Ising chain, with J₁, J₂, J₃, K, L and h

An infinite chain has spins σ = ±1. The energy is the sum over i of w = J₁σᵢ₋₁σᵢ + J₂σᵢ₋₂σᵢ + J₃σᵢ₋₃σᵢ + Kσᵢ₋₄σᵢ₋₂σᵢ + Lσᵢ₋₄σᵢ₋₃σᵢ₋₁σᵢ − hσᵢ. Bound the least energy per site, E₀, over all sequences, for (J₁, J₂, J₃, K, L, h) = (−3, 2, 1, −2, 1, 2) and (−1, 1, −2, 1, 2, 2).

A sequence is a walk v → v′ on 16 states, the last four symbols, and w(x) is the cost of appending x. For any function u, u(v′) − u(v) telescopes, so E₀ ≥ min [w + u(v′) − u(v)] over all steps. Any cycle's mean cost is an upper bound, and the best u reaches the minimum mean cycle.

For (−3, 2, 1, −2, 1, 2), no step is cheaper than appending + to −+−+, so E₀ ≥ −3 − 2 + 1 − 2 − 1 − 2 = −9.

v | w(+) | w(−)
++++ | −3 | 3
+++− | 1 | −1
++−+ | −3 | 3
++−− | 1 | −1
+−++ | −7 | 7
+−+− | 1 | −1
+−−+ | −7 | 7
+−−− | 1 | −1
−+++ | −1 | 1
−++− | 7 | −7
−+−+ | −9 | 9
−+−− | −1 | 1
−−++ | −1 | 1
−−+− | 3 | −3
−−−+ | −9 | 9
−−−− | −5 | 5

Write the state as abde. A linear program finds the best polynomial u of each degree.
Karp's algorithm finds the cycle (++−−−−), which gives E₀ ≤ −11/3. Gaps are relative to the full range of the energy per site, from the minimum to the maximum mean cycle, 26/3.
Degree 1, 4 coefficients: u = a + b + d gives E₀ ≥ −7, a gap of 38%.
Degree 2, 10 coefficients: u = (8a + 8b + 12d + 8e + 5ab − 5ae + 5bd + 9de)/6 gives E₀ ≥ −11/3. Then no excess Δ = w + u(v′) − u(v) + 11/3 is negative:

v | u | Δ(+) | Δ(−)
++++ | 25/3 | 2/3 | 8/3
+++− | 13/3 | 0 | 0
++−+ | −1/3 | 10/3 | 16/3
++−− | 5/3 | 0 | 0
+−++ | 7/3 | 0 | 20/3
+−+− | −5/3 | 10/3 | 0
+−−+ | −3 | 8/3 | 28/3
+−−− | −1 | 10/3 | 0
−+++ | 17/3 | 16/3 | 10/3
−++− | −5/3 | 12 | 0
−+−+ | −3 | 0 | 14
−+−− | −13/3 | 4 | 8
−−++ | 3 | 16/3 | 0
−−+− | −13/3 | 8 | 2/3
−−−+ | −7/3 | 0 | 32/3
−−−− | −11/3 | 0 | 26/3

Δ vanishes along −−−− → −−−+ → −−++ → −++− → ++−− → +−−− → −−−−, which repeats (++−−−−), so E₀ = (J₁ − J₂ − J₃ + 3K − L + h)/3 = −11/3. No other cycle ties. A cheapest fault, …(++−−−−) ++−−++−−−− (++−−−−)…, pays 8/3 on +−−+ → −−++. Now vary J₃ alone. As E₀ is concave, certificates at the crossings and limits (not shown) prove the whole table.

a ground state | E₀ | range
(+) | J₃ − 4 | J₃ ≤ 1/2
(++−−−−) | (−10 − J₃)/3 | 1/2 ≤ J₃ ≤ 7/2
(++−−−) | (−12 − 3J₃)/5 | 7/2 ≤ J₃ ≤ 13/3
(+++−−−) | (−2 − 3J₃)/3 | J₃ ≥ 13/3

For (−1, 1, −2, 1, 2, 2), no step is cheaper than appending + to ++−−, so E₀ ≥ 1 − 1 − 2 − 1 − 2 − 2 = −7.

v | w(+) | w(−)
++++ | −1 | 1
+++− | −3 | 3
++−+ | −5 | 5
++−− | −7 | 7
+−++ | −1 | 1
+−+− | 5 | −5
+−−+ | −5 | 5
+−−− | 1 | −1
−+++ | −7 | 7
−++− | −1 | 1
−+−+ | −7 | 7
−+−− | −1 | 1
−−++ | 1 | −1
−−+− | −1 | 1
−−−+ | 1 | −1
−−−− | −1 | 1

Karp's algorithm finds the cycle (++−−), which gives E₀ ≤ −3. Gaps are relative to the full range, 9.
Degree 1, 4 coefficients: u = (a + e)/2 gives E₀ ≥ −6, a gap of 33%.
Degree 2, 10 coefficients: u = (b + 3d + 4e + 2ab + 2ae + bd − 2be)/2 gives E₀ ≥ −3. Then no excess Δ = w + u(v′) − u(v) + 3 is negative:

v | u | Δ(+) | Δ(−)
++++ | 11/2 | 2 | 0
+++− | 3/2 | 0 | 2
++−+ | 3/2 | 0 | 2
++−− | −5/2 | 0 | 6
+−++ | 7/2 | 0 | 2
+−+− | −9/2 | 10 | 0
+−−+ | 3/2 | 0 | 6
+−−− | −13/2 | 12 | 6
−+++ | 3/2 | 0 | 10
−++− | 3/2 | 2 | 0
−+−+ | −5/2 | 2 | 8
−+−− | −5/2 | 6 | 0
−−++ | 7/2 | 2 | 0
−−+− | −1/2 | 0 | 2
−−−+ | 3/2 | 6 | 0
−−−− | −5/2 | 6 | 4

Δ vanishes along ++−− → +−−+ → −−++ → −++− → ++−−, which repeats (++−−), so E₀ = −J₂ − L = −3. The only other such cycle, (++++−), shares no state with it, so there is no residual entropy. Now vary h ≥ 0 alone.

a ground state | E₀ | range
(++−−) | −3 | 0 ≤ h ≤ 2
(++++−) | (−9 − 3h)/5 | 2 ≤ h ≤ 7
(+) | 1 − h | h ≥ 7